Ground-state bootstrap of coupled anharmonic modes

On the whole of ℝ³, with ħ = 1, H = ½(p_x² + p_y² + p_z²) + V and
  V = x⁴ + 0.1y⁴ + z² + 0.5z⁴ − 0.1x²y − 0.1x³y + 0.1xz² + 0.1yz.
Bound the ground energy E₀ on both sides.

Bounds, including derived ones, are rounded outwards (lower ones down, upper ones up). Widths, growth factors and percentages come from the printed numbers, and keep two significant digits.

The partial derivatives of V are
  V_x = 4x³ − 0.3x²y − 0.2xy + 0.1z²
  V_y = −0.1x³ + 0.4y³ − 0.1x² + 0.1z
  V_z = 2z³ + 0.2xz + 0.1y + 2z
Stationarity, ⟨[H, O]⟩ = 0, gives
  O = xp_x: ⟨p_x²⟩ = 4⟨x⁴⟩ − 0.3⟨x³y⟩ − 0.2⟨x²y⟩ + 0.1⟨xz²⟩
  O = yp_y: ⟨p_y²⟩ = −0.1⟨x³y⟩ + 0.4⟨y⁴⟩ − 0.1⟨x²y⟩ + 0.1⟨yz⟩
  O = zp_z: ⟨p_z²⟩ = 2⟨z⁴⟩ + 0.2⟨xz²⟩ + 0.1⟨yz⟩ + 2⟨z²⟩
  O = p_x: 4⟨x³⟩ − 0.3⟨x²y⟩ − 0.2⟨xy⟩ + 0.1⟨z²⟩ = 0
  O = p_y: −0.1⟨x³⟩ + 0.4⟨y³⟩ − 0.1⟨x²⟩ + 0.1⟨z⟩ = 0
So E₀ = ⟨ε⟩, with ε = 3x⁴ − 0.3x³y + 0.3y⁴ + 1.5z⁴ − 0.25x²y + 0.25xz² + 0.2yz + 2z².

Every state has ⟨O†O⟩ ≥ 0, and the ground state also has ⟨O†[H, O]⟩ ≥ 0, as O cannot lower its energy. For O = ∂_x + W, with a polynomial W, these are ⟨P⟩ ≥ 0 and ⟨N⟩ ≥ 0, where
  P = xV_x + W² − W_x, N = ½V_xx − 2WV_x + 0.5|∇W|², and likewise in the other variables.

From below:
  O = ∂_x + 1.3x + 0.1z²: P₁ = 4x⁴ − 0.3x³y + 0.01z⁴ − 0.2x²y + 0.36xz² + 1.69x² − 1.3
  O = ∂_y + 0.6y − 0.2x²: P₂ = 0.04x⁴ − 0.1x³y + 0.4y⁴ − 0.34x²y + 0.36y² + 0.1yz − 0.6
  O = ∂_z + 1.6z: P₃ = 2z⁴ + 0.2xz² + 0.1yz + 4.56z² − 1.6
  ε − 0.5P₁ − 0.5P₂ − 0.5P₃ = 0.98x⁴ − 0.1x³y + 0.1y⁴ + 0.495z⁴ + 0.02x²y − 0.03xz² − 0.845x² − 0.18y² + 0.1yz − 0.28z² + 1.75
This equals 1.34 + vᵀGv, where the positive pivots of G's Gaussian elimination show that it is a sum of squares:
  v = (z², yz, y², xy, x², x, 1), G = [0.495, 0, −0.039, 0, 0, −0.015, −0.14; 0, 0.078, 0, 0, 0, 0, 0.05; −0.039, 0, 0.1, 0, −0.02, 0, −0.09; 0, 0, 0, 0.04, −0.05, 0.01, 0; 0, 0, −0.02, −0.05, 0.98, 0, −0.43; −0.015, 0, 0, 0.01, 0, 0.015, 0; −0.14, 0.05, −0.09, 0, −0.43, 0, 0.41], pivots ≈ 0.50, 0.078, 0.097, 0.040, 0.91, 0.012, 0.010
Hence E₀ ≥ 1.34.

From above:
  O = ∂_x + 2.6x: N₄ = −20.8x⁴ + 1.56x³y + 1.04x²y − 0.52xz² + 6x² − 0.3xy − 0.1y + 3.38
  O = ∂_y + 1.2y: N₅ = 0.24x³y − 0.96y⁴ + 0.24x²y + 0.6y² − 0.24yz + 0.72
  O = ∂_z + 2.1z: N₆ = −8.4z⁴ − 0.84xz² − 0.42yz − 5.4z² + 0.1x + 3.205
  −ε − 0.2N₄ − 0.4N₅ − 0.3N₆ = 1.16x⁴ − 0.108x³y + 0.084y⁴ + 1.02z⁴ − 0.054x²y + 0.106xz² − 1.2x² + 0.06xy − 0.24y² + 0.022yz − 0.38z² − 0.03x + 0.02y − 1.9255
This equals −2.5 + vᵀGv:
  v = (z², y², xy, x², z, y, x, 1), G = [1.02, 0, 0, 0, 0, 0, 0.053, −0.21; 0, 0.084, 0, −0.004, 0, 0, 0.0008, −0.123; 0, 0, 0.008, −0.054, 0, −0.0008, −0.00421, 0.0292; 0, −0.004, −0.054, 1.16, 0, −0.02279, 0, −0.606; 0, 0, 0, 0, 0.04, 0.011, 0, 0; 0, 0, −0.0008, −0.02279, 0.011, 0.006, 0.0008, 0.01; 0.053, 0.0008, −0.00421, 0, 0, 0.0008, 0.012, −0.015; −0.21, −0.123, 0.0292, −0.606, 0, 0.01, −0.015, 0.5745], pivots ≈ 1.0, 0.084, 0.0080, 0.80, 0.040, 0.0019, 0.0058, 0.025
Hence E₀ ≤ 2.5.

Give weight 1 to x, y and z and weight 2 to each momentum. Both conditions, for all O up to a total weight, and stationarity, for products of two such O, form a semidefinite program in the moments. Its least and greatest ⟨H⟩ bound E₀, and its duals are checked exactly. The width between the bounds is relative to the zero-point energy, E₀ − min V ≈ 1.81.

constraints | free moments | lower | upper | width | seconds
⟨V⟩ with position moments only | 34 | −0.0001 | none | — | 0.03
weight 2, without ⟨O†[H, O]⟩ ≥ 0 | 28 | 1.44 | none | — | 0.04
weight 2 (13 operators) | 46 | 1.44 | 2.41 | 0.54 | 0.08
weight 3 (32 operators) | 134 | 1.8116 | 1.854 | 0.023 | 2
weight 4 (71 operators) | 263 | 1.814877 | 1.81555 | 3.7×10⁻⁴ | 28

Trial states give E₀ ≤ 1.8163 (Hartree product) and E₀ ≤ 1.814893 (24 oscillator states a variable). The bootstrap's upper bound passes the first at weight 4.

With constraints left out at weight 3, each bound's distance from the opposite end of the best interval, [1.814877, 1.814893], grows by the factor in brackets:

restriction | lower | upper
momenta appear in no product | 1.8065 (×2.5) | 2.40 (×15)
⟨O†O⟩ only to weight 2 | 1.44 (×110) | 2.41 (×15)
no O of weight 3 acts on x | 1.61 (×62) | 2.15 (×8.6)
no O of weight 3 acts on y | 1.70 (×35) | 2.00 (×4.7)
no O of weight 3 acts on z | 1.734 (×25) | 1.98 (×4.2)

The same constraints bound other means. The further columns are uncertified.

mean of | certified at weight 3 | a loose optimum at weight 2, without ⟨O†[H, O]⟩ ≥ 0 | Hartree product state
x | [−0.021, 0.007] | −0.0049 | −0.0078
y | [0.024, 0.066] | 0.038 | 0.044
z | [−0.0038, 0.0012] | −0.00096 | −0.0013
x² | [0.275, 0.293] | 0.40 | 0.29
y² | [0.595, 0.634] | 0.86 | 0.62
z² | [0.2643, 0.2684] | 0.31 | 0.27
xy | [−0.003, 0.024] | 0.014 | −0.00034
yz | [−0.0162, −0.0087] | −0.024 | 0 within 10⁻⁴
xz | [−0.0029, 0.0024] | −0.00047 | 0 within 10⁻⁴

The covariance of x and y is in [−0.004, 0.026], which leaves its sign open. The variance of y is at least 0.59, so the dipole sum rule makes its polarizability at least 4 × 0.59² ≥ 1.392. A Gaussian with variances 0.28, 0.59 and 0.26, centred at (−0.01, 0.04, 0), gives E₀ ≤ 1.8395, above the best upper bound by 1.4% of the zero-point energy.